A sum of squares for the XY model on a bow tie

Each site has a spin ½ with Pauli matrices X, Y, Z, and a string is a product of these. Enclose the lowest eigenvalue E₀ of
  (a) H = −2X₁X₂ − 2X₁X₃ − 2X₂X₃ − 2X₃X₄ − 2X₃X₅ − 2X₄X₅ − Y₁Y₂ − 2Y₁Y₃ − 2Y₂Y₃ − 2Y₃Y₄ − 2Y₃Y₅ − Y₄Y₅
  (b) H = −4X₁X₂ − 2X₁X₃ − 2X₂X₃ − 2X₃X₄ − 2X₃X₅ − 2X₄X₅ − Y₁Y₂ − 2Y₁Y₃ − 2Y₂Y₃ − Y₃Y₄ − Y₃Y₅ − 4Y₄Y₅

Bounds are rounded outwards (lower ones down, upper ones up). Unless stated otherwise, percentages come from the rounded numbers as printed.

(a) Giving each term its own lowest eigenvalue, E₀ ≥ −22. The aim is to write the energy as a constant plus squares A†A, whose means cannot be negative. H is unchanged by the site permutations (1 4 2 5) and (1 2). Average the ground state over the group that these generate, and write ≃ between operators that then have equal means. Then H ≃ −4X₁X₂ − 8X₁X₃ − 2Y₁Y₂ − 8Y₁Y₃. In A†A, two strings with real coefficients leave a cross term only if they commute, and a relative factor i reverses that. Take
  A₁ = 4 + X₁X₂ − 8X₁X₃ + X₃X₄ + 3iZ₁Y₂X₃ + iX₁Y₂Z₃ + 2iY₃Z₄X₅ + iY₃X₄Z₅
    A₁†A₁ = 97 + 8X₁X₂ − 64X₁X₃ + 8X₃X₄ − 16X₂X₃ + 2X₁X₂X₃X₄ − 2Z₂Z₃ − 16X₁X₄ − 48Y₁Y₂ − 16Y₂Y₃ + 32X₁Z₃Z₄X₅ + 16X₁Z₃X₄Z₅ + 2X₁Y₂Y₃X₄ − 2Z₃Z₅ + 6Y₁Y₃ + 4Y₄Y₅ ≃ 97 + 8X₁X₂ − 72X₁X₃ + 2X₁X₂X₃X₄ − 4Z₁Z₃ − 16X₁X₄ − 44Y₁Y₂ − 10Y₁Y₃ + 48Z₁X₂Z₃X₄ + 2Y₁X₂Y₃X₄
  A₂ = 10Y₃ − 9Y₅ + 2iX₁Z₃ + 2iX₂Z₃ + 2iX₃Z₄ + 2iZ₃X₅ − 6iX₄Z₅
    A₂†A₂ = 233 − 180Y₃Y₅ − 40X₁X₃ − 40X₂X₃ + 40Z₃Z₄ − 40X₃X₅ − 36Z₃Z₅ − 108X₄X₅ + 8X₁X₂ + 8X₁X₅ − 24X₁Z₃X₄Z₅ + 8X₂X₅ − 24X₂Z₃X₄Z₅ ≃ 233 − 180Y₁Y₃ − 120X₁X₃ + 4Z₁Z₃ − 100X₁X₂ + 16X₁X₄ − 48Z₁X₂Z₃X₄
Let W = A₁†A₁ + A₂†A₂, and compare it with the energy term by term:
operator | coefficient in W | in 24H
X₁X₂ | 8 − 100 = −92 | −96
X₁X₃ | −72 − 120 = −192 | −192
Y₁Y₂ | −44 | −48
Y₁Y₃ | −10 − 180 = −190 | −192
X₁X₂X₃X₄ | 2 | 0
Z₁Z₃ | −4 + 4 = 0 | 0
X₁X₄ | −16 + 16 = 0 | 0
Z₁X₂Z₃X₄ | 48 − 48 = 0 | 0
Y₁X₂Y₃X₄ | 2 | 0
1 | 97 + 233 = 330 | 0
So 24H ≃ W − 330 − 4X₁X₂ − 4Y₁Y₂ − 2Y₁Y₃ − 2X₁X₂X₃X₄ − 2Y₁X₂Y₃X₄. As ⟨W⟩ ≥ 0 and no string's mean exceeds 1 in size, E₀ ≥ (−330 − 4 − 4 − 2 − 2 − 2)/24 = −43/3 ≥ −14.3334.

For an upper bound, start from the uniform mixture with X₁X₃ = X₂X₃ = X₃X₄ = X₄X₅ = 1. With c = cos θ and s = sin θ, U = exp(iθG/2) has U†PU = cP + i·sPG if P anticommutes with G. Apply U in turn for
  G = X₁Z₃Y₄, c₁ = 24/25, s₁ = −7/25
  G = Z₃X₄Y₅, c₂ = 24/25, s₂ = −7/25
  G = Y₁Z₃X₄, c₃ = 40/41, s₃ = −9/41
  G = X₁Y₂Z₃, c₄ = 40/41, s₄ = −9/41
Only products of the fixed strings have nonzero means in the starting state, so ⟨X₁X₂⟩ = c₃c₄ = 1600/1681, ⟨X₁X₃⟩ = c₁c₂c₄ = 4608/5125, ⟨X₂X₃⟩ = c₁c₂c₃ = 4608/5125, ⟨X₃X₄⟩ = c₂c₃c₄ = 1536/1681, ⟨X₃X₅⟩ = c₁c₃c₄ = 1536/1681, ⟨X₄X₅⟩ = c₁c₂ = 576/625, ⟨Y₁Y₂⟩ = c₁s₃s₄ = 1944/42025, ⟨Y₁Y₃⟩ = −c₂s₃ = 216/1025, ⟨Y₂Y₃⟩ = −c₁c₂s₄ = 5184/25625, ⟨Y₃Y₄⟩ = −s₁c₄ = 56/205, ⟨Y₃Y₅⟩ = −s₂c₃c₄ = 448/1681, ⟨Y₄Y₅⟩ = s₁s₂c₃ = 392/5125. This gives ⟨H⟩ = −2·(1600/1681) − 2·(4608/5125) − 2·(4608/5125) − 2·(1536/1681) − 2·(1536/1681) − 2·(576/625) − 1944/42025 − 2·(216/1025) − 2·(5184/25625) − 2·(56/205) − 2·(448/1681) − 392/5125 ≤ −13.0264.

Hence −14.3334 ≤ E₀ ≤ −13.0264, a gap of 10% of the trial energy's depth below the spectrum's mean (at 0). Numerically (uncertified) E₀ ≈ −13.8298, so the upper bound has 61% of the slack. Of the unrounded lower bound's slack in the ground state, in shares rounded to add up, the squares in turn hold 18%, 34%, and the leftover terms 48%.

(b) Term by term, E₀ ≥ −25. H is unchanged by the site permutations (1 2) and (4 5). Average the ground state over the group that these generate, and write ≃ between operators that then have equal means. Then H ≃ −4X₁X₂ − 4X₁X₃ − 4X₃X₄ − 2X₄X₅ − Y₁Y₂ − 4Y₁Y₃ − 2Y₃Y₄ − 4Y₄Y₅. Take
  A₁ = 1 − 3X₃X₅ + X₄X₅ + 2iX₃Y₄Z₅
    A₁†A₁ = 15 − 6X₃X₅ + 2X₄X₅ − 6X₃X₄ − 12Y₄Y₅ ≃ 15 − 12X₃X₄ + 2X₄X₅ − 12Y₄Y₅
  A₂ = 8 − 6X₁X₃ − Y₁Y₂ − 2Y₂Y₃ + 2iX₁Z₃Y₄ + Z₁Z₂
    A₂†A₂ = 110 − 96X₁X₃ − 16Y₁Y₂ − 32Y₂Y₃ + 16Z₁Z₂ − 24Y₃Y₄ + 4Y₁Y₃ − 4Z₁Y₂Z₃Y₄ + 2X₁X₂ + 8X₁Y₂X₃Y₄ − 4Y₁Z₂Z₃Y₄ ≃ 110 − 96X₁X₃ − 16Y₁Y₂ − 28Y₁Y₃ + 16Z₁Z₂ − 24Y₃Y₄ − 8Y₁Z₂Z₃Y₄ + 2X₁X₂ + 8Y₁X₂X₃Y₄
  A₃ = 2 − 10X₁X₃ + 10X₂X₃ − 8Y₃Y₄ + Y₄Y₅ − iY₁Z₂X₃ − iY₁X₂Z₃ − 8iY₃Z₄X₅ − 3Z₁Z₃ + 3Z₂Z₃
    A₃†A₃ = 353 − 40X₁X₃ + 40X₂X₃ − 32Y₃Y₄ + 4Y₄Y₅ − 12Z₁Z₃ + 12Z₂Z₃ − 194X₁X₂ − 20X₁X₃Y₄Y₅ − 38Z₁Z₂ − 160X₁Z₃Z₄X₅ − 74Y₁Y₃ + 20X₂X₃Y₄Y₅ − 14Y₁Y₂ + 160X₂Z₃Z₄X₅ − 58Y₂Y₃ − 16Y₃Y₅ + 16Y₁Z₂Z₃Y₄ − 16Y₁X₂X₃Y₄ − 128X₄X₅ − 6Z₁Z₃Y₄Y₅ + 6Z₂Z₃Y₄Y₅ + 48Z₁X₃Z₄X₅ − 48Z₂X₃Z₄X₅ ≃ 353 − 48Y₃Y₄ + 4Y₄Y₅ − 194X₁X₂ − 38Z₁Z₂ − 132Y₁Y₃ − 14Y₁Y₂ + 16Y₁Z₂Z₃Y₄ − 16Y₁X₂X₃Y₄ − 128X₄X₅
Let W = 16A₁†A₁ + 2A₂†A₂ + A₃†A₃:
operator | in W | in 48H
X₁X₂ | 2·2 − 194 = −190 | −192
X₁X₃ | 2·(−96) = −192 | −192
X₃X₄ | 16·(−12) = −192 | −192
X₄X₅ | 16·2 − 128 = −96 | −96
Y₁Y₂ | 2·(−16) − 14 = −46 | −48
Y₁Y₃ | 2·(−28) − 132 = −188 | −192
Y₃Y₄ | 2·(−24) − 48 = −96 | −96
Y₄Y₅ | 16·(−12) + 4 = −188 | −192
Z₁Z₂ | 2·16 − 38 = −6 | 0
Y₁Z₂Z₃Y₄ | 2·(−8) + 16 = 0 | 0
Y₁X₂X₃Y₄ | 2·8 − 16 = 0 | 0
1 | 16·15 + 2·110 + 353 = 813 | 0
So 48H ≃ W − 813 − 2X₁X₂ − 2Y₁Y₂ − 4Y₁Y₃ − 4Y₄Y₅ + 6Z₁Z₂. Thus E₀ ≥ (−813 − 2 − 2 − 4 − 4 − 6)/48 = −277/16 = −17.3125.

For an upper bound, take these blocks side by side (unnormalized, with Z = 1 on ↑):
  |↑↑↑⟩ − 2|↑↑↓⟩ − 2|↑↓↑⟩ + 2|↑↓↓⟩ − 2|↓↑↑⟩ + 2|↓↑↓⟩ + 2|↓↓↑⟩ − |↓↓↓⟩ on sites 1, 2 and 3, with ⟨X₃⟩ = −12/13, ⟨Y₃⟩ = 0, ⟨X₁X₂⟩ = ⟨X₁X₃⟩ = ⟨X₂X₃⟩ = 12/13, ⟨Y₁Y₂⟩ = ⟨Y₁Y₃⟩ = ⟨Y₂Y₃⟩ = 4/13
  2|↑↑⟩ − 5|↑↓⟩ − 5|↓↑⟩ + 2|↓↓⟩ on sites 4 and 5, with ⟨X₄⟩ = ⟨X₅⟩ = −20/29, ⟨Y₄⟩ = ⟨Y₅⟩ = 0, ⟨X₄X₅⟩ = 1, ⟨Y₄Y₅⟩ = 21/29
A term's mean is the product of its parts' means in the blocks. This gives ⟨H⟩ = −4·(12/13) − 2·(12/13) − 2·(12/13) − 2·(−12/13)·(−20/29) − 2·(−12/13)·(−20/29) − 2 − 4/13 − 2·(4/13) − 2·(4/13) − 4·(21/29) = −6170/377 ≤ −16.3660.

Hence −17.3125 ≤ E₀ ≤ −16.3660, a gap of 5.8% of the trial energy's depth below the spectrum's mean (at 0). Numerically E₀ ≈ −16.7633, so the lower bound has 58% of the slack. The squares hold 24%, 24%, 18%, and the leftover terms 34%.